Ground state of 6 particles with the Riesz repulsion 1/r² in a hard-walled disc

6 identical classical particles are confined to the disc ρ ≤ 1 in 2 dimensions. Each of the 15 pairs adds v = 1/r², with r the straight-line distance. Enclose the lowest energy E₀ over all configurations.

Bounds are rounded outwards (lower ones down, upper ones up) after allowing for numerical error, which can move even a round value. Gaps come from the printed bounds.

The tangent in r² at r = 1.55 gives v ≥ 0.83246 − 0.17325r² (rounded outwards). All points lie in a ball of squared radius 1, so Σ_pairs r² ≤ 36, and E₀ ≥ 6.24. A regular 6-gon at ρ = 1 has the distances 1, 1.732, 2. Unrounded, they give v = 1.000000, 0.3333333, 0.2500000, so E₀ ≤ 8.75001.

The best of 600 numerical descents (6 mirror lines), with its particles grouped by ρ, and with distances and energies from the unrounded positions:
particles | ρ | azimuths φ (°) | nearest r | Σv within
6 | 1 | 0 60 120 180 240 300 | 1 | 8.75000
The total, verified and rounded up, gives E₀ ≤ 8.75001.

Let K(x, x′) = Σ_m K_m(ρ, ρ′) cos m(φ − φ′). If each K_m is a positive semidefinite form in a few functions of ρ, then Σ_ij K, with i = j included, is a sum of squares. Subtracting it and sharing the one-body terms among the pairs gives E₀ ≥ 15 min [v − 2K(x, x′) + W(x) + W(x′)] with W = −K(x, x)/5. With functions adapted to the trial configuration above, a semidefinite program picks K at sampled positions, and the minimum is then bounded rigorously on small cells that cover all positions. Its dual, the relaxed optimum, is a pair distribution that no configuration need have. The table gives its (uncertified) particle count and mean ρ. Gaps are relative to 6a|v′(a)| = 12.0, with a = 1.00 the median nearest distance.
functions for m = 0, 1, … | relaxed optimum | lower bound | gap | seconds
2 1 1 | 6 at 1 | 7.74 | 8.4% | 4.3
3 1 1 1 | 6 at 1 | 8.499 | 2.1% | 4.4
4 2 2 2 1 1 | 6 at 1 | 8.74925 | 0.0063% | 5.2

A harmonic costs nothing on a thin ring where its own sum vanishes. On the trial's largest row, the unrounded angles give Σ_ij cos m(φ − φ′) = 0 for m = 1 to 5. Most of the best kernel's gap of 0.00076 is lost in passing from sampled positions to whole cells.

In all, 8.74925 ≤ E₀ ≤ 8.75001, a gap of 0.0063% against the tangent's 21%.